The order of the levels of the sech well

In the continuum in three dimensions, H = −∇² + V(r) (ħ = 1, mass ½), with V(r) = −120 sech(r). A level's label starts with its number of radial nodes plus one. In what order do the lowest levels come, and how short a proof does each step have?

Bounds are rounded outwards (lower ones down, upper ones up), and each staircase's heights away from the curve that it bounds, sometimes with an extra margin. Gaps between levels come from the printed numbers.

At a fixed energy ε, the reduced radial function obeys w″ = Qw, with Q = ℓ(ℓ + 1)/r² + (V − ε). By Sturm's theorem its zeros count the sector's levels below ε, and raising Q can only remove zeros. So a staircase above Q can prove that one level is below ε, and a staircase below Q that the next is above. The table lists consecutive levels from a validated integration, with the running number of states, not counting spin. It then gives the gap to the next level, between the middles of their intervals and relative to the lower one's binding energy, a separating ε, and the fewest steps found for the two staircases, with at most 60 each and round radii.

level | E between | states | gap | ε | steps
1s | −98.28 and −98.27 | 1 | 14% | −92 | 4 + 2
1p | −84.80 and −84.79 | 4 | 14% | −79 | 8 + 5
2s | −73.22 and −73.21 | 5 | 1.5% | – | none found
1d | −72.14 and −72.13 | 10 | 14% | −67 | 8 + 8
2p | −62.02 and −62.01 | 13 | 2.8% | – | none found
1f | −60.29 and −60.28 | 20 | 13% | −56 | 9 + 10
3s | −52.546 and −52.545 | 21 | 1.9% | – | none found
2d | −51.564 and −51.563 | 26 | 4.5% | −50 | 35 + 29
1g | −49.27 and −49.26 | 35 | – | – | –

Three of these pairs of staircases are written out below. On a step of height ±k², let a be k times its length. Then y = w′/w becomes k(y + k tanh a)/(k + y tanh a) for +k², and k(y − k tan a)/(k + y tan a) for −k². w starts at zero, and the last step adds a zero if it's entered with y < −k. A wall is an infinitely high step, which starts w at zero or ends the count. Each row gives the radius where a step ends, its height (proved in interval arithmetic), a, the new y and the zeros so far. The proof itself uses unrounded a and y.

For 1p < −79, Q = 2/r² + 79 − 120 sech(r), and a staircase above Q must give at least one zero:
r | height | a | y | zeros
0.12 | wall | – | ∞ | 0
0.225 | 98.8 | 1.044 | 12.75 | 0
0.33 | 1.5 | 0.1286 | 5.537 | 0
0.61 | −16.3 | 1.130 | −0.7752 | 0
0.75 | −10.1 | 0.4449 | −2.592 | 0
0.93 | −0.6 | 0.1394 | −5.092 | 0
1.35 | 21.8 | 1.961 | 12.53 | 1
∞ | 79.1 | – | k ≈ 8.894 | 1

For 2s > −79, Q = 79 − 120 sech(r), and a staircase below Q must give at most one zero:
r | height | a | y | zeros
0.59 | −41.1 | 3.782 | 8.595 | 1
0.75 | −22.8 | 0.7640 | 1.476 | 1
0.89 | −13.7 | 0.5182 | −0.5172 | 1
1.05 | −5.4 | 0.3718 | −1.559 | 1
∞ | 4.1 | – | k ≈ 2.025 | 1

For 1d < −67, Q = 6/r² + 67 − 120 sech(r), and a staircase above Q must give at least one zero:
r | height | a | y | zeros
0.225 | wall | – | ∞ | 0
0.36 | 68.5 | 1.117 | 10.26 | 0
0.47 | 0.7 | 0.09203 | 4.864 | 0
0.79 | −13.7 | 1.184 | −1.001 | 0
0.92 | −8.4 | 0.3768 | −2.488 | 0
1.1 | 0.1 | 0.05692 | −4.470 | 0
1.45 | 16.5 | 1.422 | −41.19 | 0
∞ | 67.1 | – | k ≈ 8.191 | 1

For 2p > −67, Q = 2/r² + 67 − 120 sech(r), and a staircase below Q must give at most one zero:
r | height | a | y | zeros
0.15 | 37.2 | 0.9149 | 8.431 | 0
0.245 | −16.2 | 0.3824 | 3.697 | 0
0.76 | −32 | 2.913 | 5.909 | 1
0.88 | −21.7 | 0.5590 | 1.670 | 1
1 | −15.4 | 0.4709 | −0.2695 | 1
1.15 | −8.8 | 0.4450 | −1.760 | 1
1.3 | −0.6 | 0.1162 | −2.519 | 1
∞ | 7.2 | – | k ≈ 2.683 | 1

For 1f < −56, Q = 12/r² + 56 − 120 sech(r), and a staircase above Q must give at least one zero:
r | height | a | y | zeros
0.33 | wall | – | ∞ | 0
0.49 | 52.5 | 1.159 | 8.827 | 0
0.62 | −0.9 | 0.1233 | 4.045 | 0
0.9 | −12.9 | 1.006 | −0.5834 | 0
1.05 | −7.9 | 0.4216 | −2.033 | 0
1.2 | −1.9 | 0.2068 | −3.363 | 0
1.4 | 6.4 | 0.5060 | −5.749 | 0
2.05 | 28.5 | 3.470 | 5.625 | 1
∞ | 56.2 | – | k ≈ 7.497 | 1

For 3s > −56, Q = 56 − 120 sech(r), and a staircase below Q must give at most two zeros:
r | height | a | y | zeros
0.48 | −64.1 | 3.843 | 9.478 | 1
0.61 | −51.4 | 0.9320 | −0.06315 | 1
0.91 | −44.7 | 2.006 | 14.04 | 2
1 | −27.2 | 0.4694 | 4.818 | 2
1.1 | −21.8 | 0.4669 | 1.621 | 2
1.2 | −16 | 0.4000 | −0.05994 | 2
1.3 | −10.3 | 0.3209 | −1.134 | 2
1.4 | −4.9 | 0.2214 | −1.845 | 2
1.55 | 0.2 | 0.06708 | −2.508 | 2
∞ | 7.2 | – | k ≈ 2.683 | 2